Temple's inequality by Wick ordering in three dimensions

(a) A particle in three dimensions has H = −∇² + V with V = x⁴/4 + x²z²/5 + y⁴ + x² + xy/10 + y² + z² (ħ²/2m = 1). E₀ is its lowest energy. Enclose E₀ from the mean and variance of H in a Gaussian.
(b) As in (a), with V = x⁴/4 + x²z²/5 + y⁴ + 4x² + xy/10 + y² + z².

Bounds are rounded outwards (lower ones down, upper ones up), and energy variances are rounded up. Gaps and percentages come from the rounded numbers as printed.

(a) The ground state is unchanged by every reversal of coordinates that keeps V; let E₁ be the next such level. With V₀ = x² + y² + z²,
  V − V₀ = (1/4)(x² − 2y²)² + (xy + 1/20)² + x²z²/5 − 1/400
V₀'s first such excited state is the one that grows as x² times its Gaussian, at 1 + 1 + 1 + 2 + 2 = 7, so E₁ ≥ 7 − 1/400 > 69/10 = ρ. If E₁ ≥ ρ, then (H − E₀)(H − ρ) ≥ 0, so a state of mean energy η < ρ and variance σ² gives Temple's bounds η − σ²/(ρ − η) ≤ E₀ ≤ η.

If a Gaussian φ² gives x the variance α, the Wick powers :x²: = x² − α, :x³: = x³ − 3αx and :x⁴: = x⁴ − 6αx² + 3α² are orthogonal, with ⟨(:xⁿ:)²⟩ = n!αⁿ. Mixed powers are their products. In them, the constant term of Hφ/φ is η and the rest gives σ².

Take φ = e^(−x²/2 − y² − z²/2), with variances (1/2, 1/4, 1/2). Then
  Hφ/φ = x⁴/4 + x²z²/5 + y⁴ + xy/10 − 3y² + 4
    = (1/4):x⁴: + (1/5):x²z²: + :y⁴: + (17/20):x²: + (1/10):xy: − (3/2):y²: + (1/10):z²: + 147/40
  σ² = (1/4)²(3/2) + (1/5)²(1/4) + (3/32) + (17/20)²(1/2) + (1/10)²(1/8) + (3/2)²(1/8) + (1/10)²(1/2) ≤ 0.847
with 43% of that from :x²:. So η = 147/40 and E₀ ≥ 147/40 − 0.847/(69/10 − 147/40) = 88039/25800 > 3.412.

Take φ = e^(−5x²/8 − 7y²/8 − z²/2), with variances (2/5, 2/7, 1/2). Then
  Hφ/φ = x⁴/4 + x²z²/5 + y⁴ − 9x²/16 + xy/10 − 33y²/16 + 4
    = (1/4):x⁴: + (1/5):x²z²: + :y⁴: + (11/80):x²: + (1/10):xy: − (39/112):y²: + (2/25):z²: + 8797/2450
  σ² = (1/4)²(384/625) + (1/5)²(4/25) + (384/2401) + (11/80)²(8/25) + (1/10)²(4/35) + (39/112)²(8/49) + (2/25)²(1/2) ≤ 0.235
with 68% of that from :y⁴:. So η = 8797/2450 and E₀ ≥ 8797/2450 − 0.235/(69/10 − 8797/2450) > 3.519.

So 3.519 ≤ E₀ ≤ 3.591, a gap of 2.0% of the zero-point energy. Numerically (uncertified) E₀ ≈ 3.5722. On the same scale the lower bounds 3.412 and 3.519 miss it by 4.5% and 1.5%, and the upper bounds 3.675 and 3.591 by 2.9% and 0.53%.

(b) With V₀ = 4x² + y² + z²,
  V − V₀ = (1/4)(x² − 2y²)² + (xy + 1/20)² + x²z²/5 − 1/400
V₀'s first such excited state is the one that grows as y² times its Gaussian, at 2 + 1 + 1 + 2 + 2 = 8, so E₁ ≥ 8 − 1/400 > 79/10 = ρ.

Take φ = e^(−x² − y² − z²/2), with variances (1/4, 1/4, 1/2). Then
  Hφ/φ = x⁴/4 + x²z²/5 + y⁴ + xy/10 − 3y² + 5
    = (1/4):x⁴: + (1/5):x²z²: + :y⁴: + (19/40):x²: + (1/10):xy: − (3/2):y²: + (1/20):z²: + 1443/320
  σ² = (1/4)²(3/32) + (1/5)²(1/16) + (3/32) + (19/40)²(1/8) + (1/10)²(1/16) + (3/2)²(1/8) + (1/20)²(1/2) ≤ 0.414
with 68% of that from :y²:. So η = 1443/320 and E₀ ≥ 1443/320 − 0.414/(79/10 − 1443/320) > 4.387.

Take φ = e^(−x² − 7y²/8 − z²/2), with variances (1/4, 2/7, 1/2). Then
  Hφ/φ = x⁴/4 + x²z²/5 + y⁴ + xy/10 − 33y²/16 + 19/4
    = (1/4):x⁴: + (1/5):x²z²: + :y⁴: + (19/40):x²: + (1/10):xy: − (39/112):y²: + (1/20):z²: + 70207/15680
  σ² = (1/4)²(3/32) + (1/5)²(1/16) + (384/2401) + (19/40)²(1/8) + (1/10)²(1/14) + (39/112)²(8/49) + (1/20)²(1/2) ≤ 0.219
with 73% of that from :y⁴:. So η = 70207/15680 and E₀ ≥ 70207/15680 − 0.219/(79/10 − 70207/15680) > 4.413.

So 4.413 ≤ E₀ ≤ 4.478, a gap of 1.5% of the zero-point energy. Numerically (uncertified) E₀ ≈ 4.4602. On the same scale the lower bounds 4.387 and 4.413 miss it by 1.6% and 1.1%, and the upper bounds 4.510 and 4.478 by 1.1% and 0.40%.